Lower bounds from smaller clusters, for charges (−1, −2, −2, +5) of masses (10, 5, 5, 1)

Four point charges move in continuous three-dimensional space, with H = Σ pᵢ²/2mᵢ + Σᵢ<ⱼ qᵢqⱼ/rᵢⱼ and ħ = 1. Particles 1 to 4 have charges −1, −2, −2, +5 and masses 10, 5, 5, 1. E is the bottom of the spectrum, at zero total momentum, with identical particles symmetric in space. Labels such as 14 name groups of particles. Bound E by splitting H.

Bounds are rounded outwards (lower ones down, upper ones up). Gaps, and percentages of them, come from the printed numbers.

If H is split into pieces, E is at least the sum of their ground energies. An attraction −g/r with kinetic energy νk²/2, where the momentum k is conjugate to the separation, has the ground energy −g²/(2ν). An isolated pair has ν = 1/mᵢ + 1/mⱼ:
attracting pairs | g | ν | energy alone
14 | 5 | 1.1 | −11.36
24, 34 | 10 | 1.2 | −125/3

Drop the repulsions (12, 13, 23) and divide each particle's kinetic energy equally among its attractions. Rounded down, the pairs get ν₁₄ = 13/30; ν₂₄ = ν₃₄ = 8/15, so E ≥ −½[25/(13/30) + 2 × 100/(8/15)] ≥ −216.35. Better, particle 4 gives 0.2 to 14, 0.4 to 24 and 0.4 to 34. Then ν₁₄ = 0.3; ν₂₄ = ν₃₄ = 0.6, and E ≥ −½[25/0.3 + 2 × 100/0.6] ≥ −208.34.

At zero total momentum p₁ can be eliminated, and any combination Σcₙpₙ with cⱼ − cᵢ = 1 (and c₁ = 0) is conjugate to the separation of i and j. A semidefinite program picks
k₁₄ = 0.55p₂ + 0.55p₃ + p₄, ν₁₄ = 0.495
k₂₄ = −0.41p₂ + 0.07p₃ + 0.59p₄, ν₂₄ = 0.863
k₃₄ = 0.07p₂ − 0.41p₃ + 0.59p₄, ν₃₄ = 0.863
To three decimals, Σνk² is 0.299p₂² + 0.299p₃² + 1.096p₄² + 0.2p₂·p₃ + 0.198p₂·p₄ + 0.198p₃·p₄, and twice the kinetic energy is 0.3p₂² + 0.3p₃² + 1.1p₄² + 0.2p₂·p₃ + 0.2p₂·p₄ + 0.2p₃·p₄. Unrounded, the latter minus the former is positive semidefinite. So E ≥ −½[25/0.495 + 2 × 100/0.863] ≥ −141.13.

A triple can also keep part of a repulsion. Each takes a positive part of the kinetic form, which fixes its three ν (rounded here, with their shares of the isolated values; the rest of each is spent in triples that lack that pair). Its energy is at least inf (hφ)/φ for its Hamiltonian h and any φ > 0 (Barta). Here log φ is a polynomial of 255 terms in compactified distances, and Bernstein expansions verify the infimum. With optimized shares:
124 (and likewise 134): potential −2.5/r₁₄ − 2.8/r₂₄ + 2/r₁₂, with ν₁₄ = 0.3531 (32%), ν₂₄ = 0.3145 (26%), ν₁₂ = 0.0571 (19%). Its pair 24 alone would have −12.46, and the triple is above −14.504.
234: potential −7.2/r₂₄ − 7.2/r₃₄ + 4/r₂₃, with ν₂₄ = 0.8246 (69%), ν₃₄ = 0.8246 (69%), ν₂₃ = 0.1952 (49%). Its pair 24 alone would have −31.43, and the triple is above −48.787.
So E ≥ −2 × 14.504 − 48.787 ≥ −77.80.

From above, 200 correlated Gaussians give E ≤ −74.73, in ball arithmetic. Relative to that energy:
pieces | E ≥ | gap | seconds
pairs, equal shares | −216.35 | 190% | –
pairs, tuned shares | −208.34 | 179% | –
pairs, mixed momenta | −141.13 | 89% | 0.02
triples | −77.80 | 4.1% | 37
Thus −77.80 ≤ E ≤ −74.73, from the row for triples. Triples close 95% of the gap that pairs leave.

The rest is uncertified. The triples' own trial energies add up to −77.61, so up to about 6.2% of their gap comes from bounding them, and the rest from the splitting. With the repulsions dropped, the best triples would give about −136. In the Gaussian state the repulsion is 16.0 (12, 13) and 24.2 (23), or 61% of the pairs' gap of 66.40. Each triple's mean in that state exceeds its bound. The last column is the loss, relative to |E|, of the best splitting without that triple and its copies.
triple | mean | excess, over all copies | loss without it
124 (×2) | −13.359 | 2.290 | 34%
234 | −48.015 | 0.772 | 43%

The relaxations' optimal ⟨1/r⟩, beside the Gaussian state's:
pairs | coupling | pairs' optimum | triples' optimum | Gaussians
12, 13 | +2 | dropped | 4.1 | 3.99
14 | −5 | 10.1 | 5.5 | 4.45
23 | +4 | dropped | 5.7 | 6.06
24, 34 | −10 | 11.6 | 8.3 | 8.37